Bosons with attraction between neighbours on the diamond chain at filling 1

Each site of the infinite diamond chain (each hub A is linked to the next through two B sites, which share a rung) holds any number of bosons, n = b†b. An A site (1/3 of all) has 4 side bonds, and a B site has 2 side bonds and 1 rung bond.
H = −Σ_side K_ij − 3 Σ_rung K_ij − (1/3) Σ_side n_i n_j − Σ_rung n_i n_j + Σ u_i, with K_ij = b_i†b_j + h.c. and u = 6n(n − 1).
Bound e, the lowest energy per site at mean density ⟨n⟩ = 1.

Bounds and percentage ranges are rounded outwards (lower ends down, upper ends up), and the tail's coefficients down. Gaps and other percentages come from the printed numbers.

Anderson's bound writes H as a sum of overlapping cluster Hamiltonians h, each at least its lowest level. A chemical potential handles the density: replacing u by v = u − 3.7n shifts e by −3.7. Each h conserves N = Σ n, so small N can be diagonalized (levels at or near the minimum are rounded down, to certified floors). For the tail of large N, h is bounded by a sum of one-site floors, since ±K_ij ≤ n_i + n_j, and 2n_i n_j ≤ n_i² + n_j².
A side bond, from A to B, has h = −K₁₂ − (1/3)n₁n₂ + ¼v₁ + 0.2v₂. On |0, 2⟩, |1, 1⟩, |2, 0⟩ it is [0.92, −√2, 0; −√2, −1199/600, −√2; 0, −√2, 1.15]. For N = 0…4 the lowest levels are 0, −1.837, −2.9924, −2.835, −1.648. For whole n the floor is (4/3)n² − 3.425n ≥ 3n − 451/60 on A and (31/30)n² − 2.94n ≥ 3n − 8.52 on B, so h ≥ 3N − 16.037, which is at least −1.037 from N = 5 on.
A rung bond has h = −3K₁₂ − n₁n₂ + 0.6(v₁ + v₂). On |1, 1⟩, |2, 0⟩ (symmetrized) it is [−5.44, −6; −6, 2.76]. For N = 0…4 the lowest levels are 0, −5.22, −8.6071, −8.6067, −5.843. For whole n the floor is 3.1n² − 8.82n ≥ 8n − 22.56 on each end, so h ≥ 8N − 45.12, which is at least −5.12 from N = 5 on.
So e ≥ 3.7 + 4/3 × (−2.9924) + 1/3 × (−8.6071) ≥ −3.159.

For the star of bonds around an A site, let h be 0.71u − 2.92n at the centre, plus the mean of 0.32u − 1.4n − 2.08K over its 4 side neighbours. For N = 0…11 the lowest levels are 0, −3.288, −4.174, −4.857, −5.356, −5.651, −5.6575, −5.421, −4.964, −4.282, −3.353, −2.185. For whole n the floor is 4.26n² − 9.26n ≥ 0.9n − 5.9 on the centre and 0.48n² − 1.35n ≥ 0.9n − 2.58 on each of 4 tips, so h ≥ 0.9N − 16.22, which is at least −5.42 from N = 12 on.
For the star of bonds around a B site, let h be 0.58u − 0.72n at the centre, plus the mean of 0.145u + 0.78n − 0.96K − (2/3)n n_centre over its 2 side neighbours, plus 0.26u + 0.06n − 1.5K − 0.5n n_centre for its rung neighbour. For N = 0…8 the lowest levels are 0, −2.003, −2.842, −3.0774, −3.074, −2.672, −1.981, −0.992, 0.315. For whole n the floor is (869/300)n² − 6.66n ≥ 1.05n − 361/75 on the centre, (161/600)n² − 0.525n ≥ 1.05n − 2.31 on each of 2 tips and 1.31n² − 3n ≥ 1.05n − 2.86 on one tip, so h ≥ 1.05N − 922/75, which is at least −2.8434 from N = 9 on.
The stars add up to H with u replaced by u − 1.36n, so e ≥ 1.36 + 1/3 × (−5.6575) + 2/3 × (−3.0774) ≥ −2.578.

Trial states bound e from above. The best Gutzwiller product of one-site states that was found has probabilities P(0), P(1), … ≈ 0.172, 0.699, 0.125, 0.004, <0.001, … with |⟨b⟩| = 0.81 on A, and 0.162, 0.666, 0.164, 0.008, <0.001, … with |⟨b⟩| = 0.86 on B. From its unrounded amplitudes, on-site energy 2.066, neighbours' interaction −0.782 and hopping −3.331 give e ≤ −2.047. Products of clusters of 2 and 1 sites, holding all the rung bonds, give −2.178. Matrix-product states of bond dimension 2, 4, 8 and 12 give −2.285, −2.374, −2.391 and −2.392.

In the table, a cluster's bonds first have equal weights within a class, each with its share of its ends. Then each u, n, K_ij and n_i n_j gets its own weight. The chemical potential is optimized for every entry. Sectors up to the listed N (lower for a row's smaller clusters) are certified one by one, on symmetric states, which hold the lowest level by Perron–Frobenius. A double star is a bond and every bond that touches it. A star's rim is the bonds among its tips. 'With all neighbours' adds every adjacent site, and all bonds among them. A ball of radius 2 has the sites within two steps of one, and their bonds. An asterisk means that the tail's floor is reached, so a higher N could do better. Gaps from the reweighted bounds to −2.392 are relative to T = 3.21, the size of the hopping energy in the matrix-product state.
clusters | sites | N ≤ | states in the largest sector | e ≥ (equal) | e ≥ (reweighted) | gap | seconds
bonds | 2, 2 | 24 | 25 | −3.159 | −3.157 | 24% | 0.3
triangles | 3 | 8 | 25 | −2.776 | −2.776 | 12% | 0.06
two triangles on one bond | 4 | 10 | 91 | −2.611 | −2.611 | 6.8% | 0.1
stars | 5, 4 | 13 | 194 | −2.618 | −2.573 | 5.6% | 0.6
stars with their rims | 5, 4 | 13 | 386 | −2.594 | −2.545* | 4.8% | 0.8
double stars | 6, 4 | 23 | 53872 | −2.561 | −2.487* | 3.0% | 45
triangles with all neighbours | 6 | 15 | 5016 | −2.530 | −2.485 | 2.9% | 2
bonds with all neighbours | 6, 4 | 31 | 108528 | −2.566 | −2.486* | 2.9% | 150
balls of radius 2 | 7, 8 | 19 | 62701 | −2.497 | −2.446* | 1.7% | 31

For the balls of radius 2, leaving the weights of n, of u or of the bonds unoptimized gives −2.457, −2.482 or −2.491. With all weights free, also making equivalent sites agree on every P(n) up to n = 4 gives −2.445. Thus −2.445 ≤ e ≤ −2.392, and the Gutzwiller bound is too high by 10% to 13% of T.

With the hopping scaled by s, using reweighted triangles with all neighbours:
s | e ≥ | Gutzwiller e ≤ | its largest |⟨b⟩|
1/4 | −0.870 (limited by the tail) | −0.777 | 0
1/2 | −1.174 | −0.807 | 0.46
3/4 | −1.723 | −1.290 | 0.77
5/4 | −3.383 | −2.929 | 0.91
3/2 | −4.358 | −3.882 | 0.93
2 | −6.430 | −5.911 | 0.96
As e is concave in s, the true hopping energy at s = 1 is at least (−4.358 + 2.392)/0.5 = −3.932 and at most (−2.392 + 1.723)/0.25 = −2.676.